Completing the square for a Coulomb-plus-cubic potential in two dimensions

(a) A particle in two dimensions has H = −∇² + V with V = r³/2 − 10/r (ħ²/2m = 1). E₀ is its lowest energy. Bound E₀ from below by factorizing H, and from above by a trial state.
(b) E₀ is its lowest energy with angular momentum ℓ = 1. The rest is as in (a).
(c) E₀ is its lowest energy with angular momentum ℓ = 2. The rest is as in (a).

Bounds are rounded outwards (lower ones down, upper ones up). Gaps, and the percentages by which bounds miss, come from the rounded numbers as printed.

(a) The ground state has no node, so work among radial states. Here ∇²ψ = ψ″ + ψ′/r, with weight r.

For real W(r), integrating ‖ψ′ + Wψ‖² by parts gives H = A†A + U, with A = d/dr + W and U = V + div W − W², where div W = W′ + W/r (it is enough to treat ψ that vanish near r = 0). As A†A ≥ 0, E₀ ≥ inf U, and a number lies under U if the difference can be written with no negative term.

With W = a, U = r³/2 − a² + (a − 10)/r, and inf U is largest near a = 10.0. For W = 10,
  div W = 10/r and W² = 100
  U = r³/2 − 100
  U + 100 = r³/2 ≥ 0
so E₀ ≥ −100.

Upper bound. The mean energy of any trial state is at least E₀. The state ψ = e^(−ar) has ⟨rⁿ⁺¹⟩/⟨rⁿ⟩ = (n + 2)/(2a), and kinetic energy a². So ⟨H⟩ = a² + 3/(2a³) − 20a, which has a minimum near a = 10.0, and a = 10 gives E₀ ≤ 100 + 3/2000 − 200 = −99.9985.

So −100.00000 ≤ E₀ ≤ −99.99850, a gap of 0.0015% of the kinetic energy (100). Numerically (uncertified) E₀ ≈ −99.998500. On the same scale the lower bound misses it by 0.0015%, and the upper by under 0.0001%. In the numerical state, ⟨A†A⟩ makes up under 1% of E₀ + 100 and ⟨U + 100⟩ the rest.

(b) Writing ψ = re^(iθ)f(r) makes f a radial function in 4 dimensions, with ∇²f = f″ + 3f′/r and weight r³.

For real W(r), integrating ‖f′ + Wf‖² by parts gives H = A†A + U, with A = d/dr + W and U = V + div W − W², where div W = W′ + 3W/r (it is enough to treat f that vanish near r = 0).

With W = a, U = r³/2 − a² + (3a − 10)/r, and inf U is largest near a = 3.35. For W = 27/8,
  div W = 81/(8r) and W² = 729/64
  U = r³/2 − 729/64 + 1/(8r)
  r(U + 133/12) = r⁴/2 − 59r/192 + 1/8 = r(r − 1/2)²(r/2 + 1/2) + (3/8)(r − 83/144)² + 23/55296 ≥ 0
so E₀ ≥ −133/12 > −11.0834.

With W = br + a, U = r³/2 − b²r² − 2abr + 4b − a² + (3a − 10)/r, and inf U is largest near a = 3.33 and b = 0.0777. For W = r/16 + 10/3,
  div W = 1/4 + 10/r and W² = r²/256 + 5r/12 + 100/9
  U = r³/2 − r²/256 − 5r/12 − 391/36
  U + 551/50 = r³/2 − r²/256 − 5r/12 + 143/900 = (1/2)r(r − 1/2)² + (325/704)(r − 44/75)² + 97r²/2816 ≥ 0
so E₀ ≥ −551/50 = −11.02.

Upper bound. The state f = e^(−ar) has ⟨rⁿ⁺¹⟩/⟨rⁿ⟩ = (n + 4)/(2a), and kinetic energy a². So ⟨H⟩ = a² + 15/(2a³) − 20a/3, which has a minimum near a = 3.42, and a = 17/5 gives E₀ ≤ 289/25 + 1875/9826 − 68/3 < −10.9158.

A more flexible state does better. Take f = (1 − r/3)φ with φ = e^(−3r), so that f′/φ = r − 10/3. Averaging over the normalized φ², ⟨rⁿ⁺¹⟩/⟨rⁿ⟩ = (n + 4)/6, so ⟨1/r⟩ = 2, ⟨r⟩ = 2/3, ⟨r²⟩ = 5/9, ⟨r³⟩ = 5/9, ⟨r⁴⟩ = 35/54 and ⟨r⁵⟩ = 70/81. Then
  norm = ⟨r²/9 − 2r/3 + 1⟩ = 5/81 − 4/9 + 1 = 50/81
  kinetic = ⟨r² − 20r/3 + 100/9⟩ = 5/9 − 40/9 + 100/9 = 65/9
  potential = ⟨r⁵/18 − r⁴/3 + r³/2 − 10r/9 + 20/3 − 10/r⟩ = 35/729 − 35/162 + 5/18 − 20/27 + 20/3 − 20 = −10180/729
and E₀ ≤ (65/9 − 10180/729)/(50/81) = −983/90 < −10.9222.

So −11.0200 ≤ E₀ ≤ −10.9222, a gap of 0.84% of the kinetic energy (11.6). Numerically (uncertified) E₀ ≈ −10.92262. On the same scale the lower bounds −11.0834 and −11.0200 miss it by 1.4% and 0.84%, and the upper bounds −10.9158 and −10.9222 by 0.059% and 0.0036%. In the numerical state, and for the last W, ⟨A†A⟩ makes up 5% of E₀ + 551/50 and ⟨U + 551/50⟩ the other 95%.

(c) Writing ψ = r²e^(2iθ)f(r) makes f a radial function in 6 dimensions, with ∇²f = f″ + 5f′/r and weight r⁵.

For real W(r), integrating ‖f′ + Wf‖² by parts gives H = A†A + U, with A = d/dr + W and U = V + div W − W², where div W = W′ + 5W/r (it is enough to treat f that vanish near r = 0).

With W = a, U = r³/2 − a² + (5a − 10)/r, and inf U is largest near a = 2.37. For W = 5/2,
  div W = 25/(2r) and W² = 25/4
  U = r³/2 − 25/4 + 5/(2r)
  r(U + 10/3) = r⁴/2 − 35r/12 + 5/2 = r(r − 7/6)²(r/2 + 7/6) + (49/24)(r − 139/126)² + 119/7776 ≥ 0
so E₀ ≥ −10/3 > −3.334.

With W = br + a, U = r³/2 − b²r² − 2abr + 6b − a² + (5a − 10)/r, and inf U is largest near a = 2.00 and b = 0.427. For W = r/2 + 2,
  div W = 3 + 10/r and W² = r²/4 + 2r + 4
  U = r³/2 − r²/4 − 2r − 1
  U + 79/27 = r³/2 − r²/4 − 2r + 52/27 = (r − 4/3)²(r/2 + 13/12) ≥ 0
so E₀ ≥ −79/27 > −2.926.

With W = kr + b + a/r, U = r³/2 − k²r² − 2bkr − 2ak − b² + 6k + (−2ab + 5b − 10)/r + (4a − a²)/r², and inf U is largest near a = 0.215, b = 1.38 and k = 0.826. For W = 4r/5 + 29/20 + 7/(40r),
  div W = 24/5 + 29/(4r) + 7/(10r²) and W² = 16r²/25 + 58r/25 + 953/400 + 203/(400r) + 49/(1600r²)
  U = r³/2 − 16r²/25 − 58r/25 + 967/400 − 1303/(400r) + 1071/(1600r²)
  r²(U + 7559/2800) = r⁵/2 − 16r⁴/25 − 58r³/25 + 1791r²/350 − 1303r/400 + 1071/1600 = (r − 7/5)²[(r − 1/2)²(r/2 + 1143/952) + (3125/53312)(r − 21/25)²] + 59r⁴/78400 ≥ 0
so E₀ ≥ −7559/2800 > −2.700.

Upper bound. The state f = e^(−ar) has ⟨rⁿ⁺¹⟩/⟨rⁿ⟩ = (n + 6)/(2a), and kinetic energy a². So ⟨H⟩ = a² + 21/a³ − 4a, which has a minimum near a = 2.64, and a = 5/2 gives E₀ ≤ 25/4 + 168/125 − 10 = −1203/500 = −2.406.

A more flexible state does better. Take f = (1 + 14r/3)φ with φ = e^(−7r/2), so that f′/φ = 7/6 − 49r/3. Averaging over the normalized φ², ⟨rⁿ⁺¹⟩/⟨rⁿ⟩ = (n + 6)/7, so ⟨1/r⟩ = 7/5, ⟨r⟩ = 6/7, ⟨r²⟩ = 6/7, ⟨r³⟩ = 48/49, ⟨r⁴⟩ = 432/343 and ⟨r⁵⟩ = 4320/2401. Then
  norm = ⟨196r²/9 + 28r/3 + 1⟩ = 56/3 + 8 + 1 = 83/3
  kinetic = ⟨2401r²/9 − 343r/9 + 49/36⟩ = 686/3 − 98/3 + 49/36 = 7105/36
  potential = ⟨98r⁵/9 + 14r⁴/3 + r³/2 − 1960r/9 − 280/3 − 10/r⟩ = 960/49 + 288/49 + 24/49 − 560/3 − 280/3 − 14 = −13134/49
and E₀ ≤ (7105/36 − 13134/49)/(83/3) < −2.554.

So −2.700 ≤ E₀ ≤ −2.554, a gap of 2.2% of the kinetic energy (6.60). Numerically (uncertified) E₀ ≈ −2.6044. On the same scale the lower bounds −3.334, −2.926 and −2.700 miss it by 11%, 4.9% and 1.4%, and the upper bounds −2.406 and −2.554 by 3.0% and 0.76%. In the numerical state, and for the last W, ⟨A†A⟩ makes up 5% of E₀ + 7559/2800 and ⟨U + 7559/2800⟩ the other 95%.